A Delsarte–Yudin test of the tensor product of simplices with 6 and 8 vertices as a ground state of 1/r⁴ on S³⁴

N = 48 classical particles lie on the unit sphere in ℝ³⁵, and r is the chord between two. The energy E sums 1/r⁴ over all 1128 pairs, and E₀ is its minimum. The candidate is the tensor products of unit vectors to the vertices of regular simplices of 6 and 8 points.

Bounds are rounded outwards (lower ones down, upper ones up). Unlike other decimals, differences from a bound (also as percentages) use its printed value.

Inner products multiply. Changing a factor contributes −1/5 and −1/7 respectively, in 5 and 7 ways.

With t = x·y = 1 − r²/2, a pair has f(t) = 1/(2 − 2t)². The zonal polynomials of S³⁴ are P₁ = t, P₂ = (35t² − 1)/34, P₃ = (37t³ − 3t)/34, P₄ = (481t⁴ − 74t² + 1)/408, P₅ = (533t⁵ − 130t³ + 5t)/408, … Decimals are calculated from unrounded values, and then rounded.
t | partners n | f | P₂ | P₃ | P₄ | P₅
−1/5 | 5 | 25/144 | 1/85 | 19/2125 | −31/10625 | −1/3125
−1/7 | 7 | 49/256 | −1/119 | 55/5831 | −31/40817 | −257/285719
1/35 | 35 | 1225/4624 | −1/35 | −107/42875 | 3457/1500625 | 0.00034273
So E/N = ½ Σ n f = 7644143/1331712. The candidate's structure factors S_k = 1 + Σ n P_k are S₁ = 0, S₂ = 0, S₃ = 21312/20825, S₄ = 110448/104125, S₅ = 1.0041, so it's a 2-design. Any configuration's S_k are sums of squares, and for h = Σ c_k P_k,
2E/N = 48c₀ − h(1) + Σ n (f − h) + Σ_(k≥1) c_k S_k.
A bound needs h ≤ f and c₁, c₂, … ≥ 0.

Interpolating f at its own −1/5, −1/5, −1/7, −1/7, 1/35, 1/35 gives Newton coefficients 25/144, 125/432, 10675/27648, 50225/110592, 0.608359, 0.771249, and h = 0.274016 + 0.58839 P₁ + 0.895409 P₂ + 1.08344 P₃ + 0.945932 P₄ + 0.590375 P₅. It proves E₀/N ≥ 4.387, and misses the candidate by (c₃S₃ + c₄S₄ + c₅S₅)/2 ≈ 1.35.

In an ideal 2-design, the 47 partners would have Σt = −1, Σt² = 13/35. Radau quadrature puts them at −1 and the root of 805t + 11, that is at −1, −0.0137, with weights 0.36, 46.64. Let h touch f nearby. The divided differences of f at −1, 0, 0 are
order 0: 1/16, 1/4, 1/4
order 1: 3/16, 1/2
order 2: 5/16
Newton's products expand as
t + 1 = 1 + P₁
(t + 1)t = 1/35 + P₁ + (34/35) P₂
So h = 29/112 + (1/2) P₁ + (17/56) P₂. The slack f − h = (1/16)(t + 1)t²(7 − 5t)/(1 − t)² is nonnegative on [−1, 1). Hence E₀/N ≥ (48c₀ − h(1))/2 = (48 × 29/112 − 17/16)/2, and
5.6830 ≤ E₀/N ≤ 5.7401.

These bounds differ by 0.0571, which is 7.9% of the 0.722 saved over random positions. Of the slack, 48.7% comes from t = −1/5, 39.6% from t = −1/7 and 11.7% from t = 1/35. The candidate is not a ground state: numerical descent reaches a verified E/N ≤ 5.7109, which is below the candidate's E/N by 0.0292, or 51% of the gap. So 5.6830 ≤ E₀/N ≤ 5.7109.

Lower degrees give 5.63 (degree 1, contacts at −0.021).